Rydberg blockade on a 30-site patch of the kagome lattice, at detuning Δ = 2

30 atoms sit on a triangular grid of spacing 1 (dots are empty):
   .   1   .   2   .   3   .
 .   .   4   5   6   7   .   .
   8   .   9   .  10   .  11
12  13  14  15  16  17  18  19
   .  20   .  21   .  22   .
 .   .  23  24  25  26   .   .
   .   .  27   .  28   .   .
 .   .  29   .   .  30   .   .
A radius of 2.3 blockades 133 pairs. No such pair may be doubly excited. In units of half the Rabi frequency, H = −Σ σˣᵢ − Δk on the allowed configurations, where k counts excited atoms and Δ = 2. Bound the lowest energy E₀.

Bounds, including those on Hψ/ψ, ⟨k⟩ and the cliques' levels, are rounded outwards (lower ones down, upper ones up). Widths come from the printed bounds.

Keeping the blockade only inside the cliques {1,4,5,9}, {2,3,6,7,10}, {8,12,13,14,20}, {11,17,18,19,22}, {15,16,21,24,25}, {23,27,29}, {26,28,30} enlarges the space, which can only lower the energy. Each clique is then a superatom whose drive grows as √size, with lowest level −(2 + √(4 + 4×5))/2 > −3.45, −(2 + √(4 + 4×4))/2 > −3.237 and −(2 + √(4 + 4×3))/2 = −3, so E₀ ≥ −4×3.45 − 3.237 − 2×3 = −23.037.

Off-diagonal elements are ≤ 0, so E₀ ≥ min Hψ/ψ for any ψ > 0 (Barta). The N(k) configurations with k excitations leave at most F(k) atoms free to be excited. Take ψ = 0.75ᵏ. Then Hψ/ψ (last column) is lowest for an excited set that leaves the most free:
k | N | such a set | its free atoms | F | −k/0.75 − 2k − 0.75F ≥
0 | 1 | {} | {1…30} | 30 | −22.5
1 | 30 | {29} | {1…22,25,26,28,30} | 26 | −22.84
2 | 302 | {29,30} | {1…22} | 22 | −23.17
3 | 1307 | {12,29,30} | {1…7,9,10,11,15…19,21,22} | 17 | −22.75
4 | 2577 | {1,12,29,30} | {3,6,7,10,11,15…19,21,22} | 12 | −22.34
5 | 2273 | {1,3,12,19,29} | {15,16,21,25,26,28,30} | 7 | −21.92
6 | 773 | {1,3,12,15,19,29} | {26,28,30} | 3 | −22.25
7 | 55 | {1,3,12,15,18,27,30} | {} | 0 | −23.34
So this ψ gives E₀ ≥ −23.34. From above, ψ = 1.1ᵏ weights the rows by N×1.21ᵏ ≈ 1, 36.3, 442, 2315, 5524, 5896, 2426, 209. The unrounded weights give ⟨k⟩ ≥ 4.478, so E₀ ≤ −(2 + 2/1.1)⟨k⟩ ≤ −17.09.

Now let ψ be any function of k. Barta gives E₀ ≥ −22.32 if every ratio r(k) = ψ(k+1)/ψ(k) has F(k)r(k) ≤ 22.32 − 2k − k/r(k−1). Rounding each down:
  r(0) = 22.32/30 → 0.744
  r(1) = (22.32 − 2 − 1/0.744)/26 → 0.729
  r(2) = (22.32 − 4 − 2/0.729)/22 → 0.708
  r(3) = (22.32 − 6 − 3/0.708)/17 → 0.71
  r(4) = (22.32 − 8 − 4/0.71)/12 → 0.723
  r(5) = (22.32 − 10 − 5/0.723)/7 → 0.772
  r(6) = (22.32 − 12 − 6/0.772)/3 → 0.849
and finally 22.32 − 14 − 7/0.849 ≈ 0.075 ≥ 0. This is a tridiagonal eigenproblem with squared off-diagonals (k+1)F(k) = 30, 52, 66, 68, 60, 42, 21. Rayleigh's upper bound replaces F(k) by its mean (k+1)N(k+1)/N(k), giving 30, 2²×302/30 ≈ 40.3, 3²×1307/302 ≈ 39.0, 4²×2577/1307 ≈ 31.5, 5²×2273/2577 ≈ 22.1, 6²×773/2273 ≈ 12.2, 7²×55/773 ≈ 3.49.

Barta's and Rayleigh's bounds, each optimized separately, with parameters counted after symmetry and widths relative to the 4.8401 that driving provably gains below −14:
  ψ(k), from the two tridiagonal eigenvalues (7 parameters): [−22.3106, −17.2710], 104%
  a factor per excited atom (16 parameters, 0.1 s): [−21.9943, −18.6843], 68%
  × a function of k (22 parameters, 0.2 s): [−20.5164, −18.7037], 37%
  × a factor per free atom (36 parameters, 0.7 s): [−19.5377, −18.8180], 15%
  eigenvector (all 7318 configurations): [−18.8402, −18.8401]

Elsewhere ψ(k) gives [−6.20, −5.33] at Δ = −4, [−14.29, −10.70] at Δ = 0 and [−141.05, −140.17] at Δ = 20. For large Δ the ends approach −7Δ − 21/Δ and −7Δ − 3.49/Δ.